Bounds on the spread of a π₁ hole in divinyl ether

Divinyl ether, C₄H₆O, is the planar all-trans zigzag CH₂–CH–O–CH–CH₂, numbered 1 to 5 in that order. Its chain bonds lie in the yz plane at ±30° to +y, with the even atoms towards +z, and all its angles are 120°. Its bonds, and their symmetric copies, are C1–C2 = 1.34, C2–O3 = 1.36 and C–H = 1.09 Å. Ĥ is the Coulomb Hamiltonian of 6 π electrons (32 more are frozen) in 5 orbitals: π₁² π₂² π₃² of Hartree–Fock (RHF) in cc-pVDZ, and the 2 virtual π combinations closest to the STO-3G space. Its rounded integrals define a finite-basis problem, not the continuum one. Energies are in eV, with totals counted from E(RHF) = −229.778 Eh. The Fock levels are π₁ −16.90 (70% on O3), π₂ −10.62, π₃ −8.70 (28% each on C1 and C5), π₄ 7.36 and π₅ 8.59 (26% each on C2 and C4). Percentages are uncertified weights of orbitals on atoms and, below, of vectors in excitations i → a of the RHF determinant (only the largest are listed).

ψ is the lowest of 28 ¹A₁ states (in C₂v). An electron is suddenly removed from π₁. Bound the probability F(t) that the ion is left less than t above ψ, from k Lanczos steps on the normalized hole state. Their diagonal and off-diagonal elements a_k and b_k are fixed by its first 2k energy moments (ψ comes from an untimed, verified diagonalization). Bounds are rounded outwards. Widths are taken from the printed bounds; other table entries, intermediate steps and diagnostics use unrounded values.

The π₁ spin orbital has occupation 0.9963, and its hole spreads over 39 ²B₁ states with mean a₁ = 16.822, against Koopmans' 16.90. The variance, b₁² = 4.145², is 52% π₁ π₃ → π₅, 18% π₁² → π₅ and 17% π₁ π₂ → π₄. By Cantelli, F(9) ≤ 4.145²/(4.145² + 7.822²) ≈ 0.220 and F(33) ≥ 16.178²/(4.145² + 16.178²) ≈ 0.938.

With a₂ = 34.224 and b₂ = 9.526, the orthonormal polynomials at t = 21 are p₁ = 4.178/4.145 = 1.0080 and p₂ = (−13.224×1.0080 − 4.145)/9.526 = −1.8344. So a line at 21 can hold at most 1/(1 + 1.0080² + 1.8344²) ≈ 0.186. It does so when the Lanczos matrix is extended to 3×3 with the diagonal element 21 − 9.526×1.0080/(−1.8344) ≈ 26.2, which gives the rounded weights 0.7939 at 15.2, 0.1859 at 21 and 0.0203 at 41.1. By the Chebyshev–Markov–Stieltjes inequalities, its weight below t, without and with that line, encloses the true one: F(21) is in [0.793, 0.980]. No gap is needed.

The chain goes on with (a, b) = (34.1, 13.1), (36.5, 18.7), …, and 19 steps take 1 ms. The table bounds F(t), and its last row the most that any cell of a fine partition of the energy axis can hold:
t | k = 1 | k = 2 | k = 4 | k = 8 | k = 16 | k = 19
9 | [0, 0.220] | [0, 0.040] | [0, 0.008] | [0, 0.006] | [0.004, 0.005] | [0.004, 0.005]
13 | [0, 0.541] | [0, 0.224] | [0, 0.101] | [0.002, 0.042] | [0.004, 0.005] | [0.004, 0.005]
15 | [0, 0.839] | [0, 0.716] | [0, 0.659] | [0.004, 0.443] | [0.004, 0.427] | [0.004, 0.103]
17 | [0.001, 1] | [0.181, 0.973] | [0.383, 0.950] | [0.608, 0.930] | [0.904, 0.920] | [0.917, 0.918]
19 | [0.216, 1] | [0.631, 0.977] | [0.720, 0.964] | [0.834, 0.942] | [0.919, 0.923] | [0.921, 0.923]
21 | [0.503, 1] | [0.793, 0.980] | [0.823, 0.973] | [0.892, 0.947] | [0.921, 0.923] | [0.922, 0.923]
25 | [0.795, 1] | [0.890, 0.987] | [0.903, 0.983] | [0.925, 0.963] | [0.946, 0.951] | [0.948, 0.950]
33 | [0.938, 1] | [0.941, 1] | [0.957, 0.996] | [0.977, 0.989] | [0.983, 0.987] | [0.984, 0.986]
any one line | ≤ 1 | ≤ 0.97 | ≤ 0.91 | ≤ 0.88 | ≤ 0.49 | ≤ 0.49

Diagonalization (uncertified) finds the main lines 0.43 at 15.00 (40% π₁ hole), 0.48 at 16.50 (45% π₁ hole), 0.025 at 23.39 (34% π₁ π₂ → π₄) and 0.030 at 28.44 (41% π₁ π₃ → π₅). The widest interval left, at t = 15, is 0.004 eV from the line at 15.00. At k = 16, the moments prove that no state of the ion holds half of the π₁ hole, so the orbital picture fails for it.

For each hole, the same bounds on F at a window's two ends bound the weight in it:
hole | occupation | a₁ | b₁ | k | heaviest Ritz line | window | weight in it
π₁ | 0.996 | 16.82 | 4.15 | 19 | 0.480 at 16.50 | 14 to 18 | [0.913, 0.914]
π₂ | 0.968 | 11.24 | 1.78 | 18 | 0.928 at 10.81 | 9 to 13 | [0.927, 0.928]
π₃ | 0.968 | 9.30 | 2.63 | 19 | 0.961 at 8.84 | 7 to 11 | [0.960, 0.961]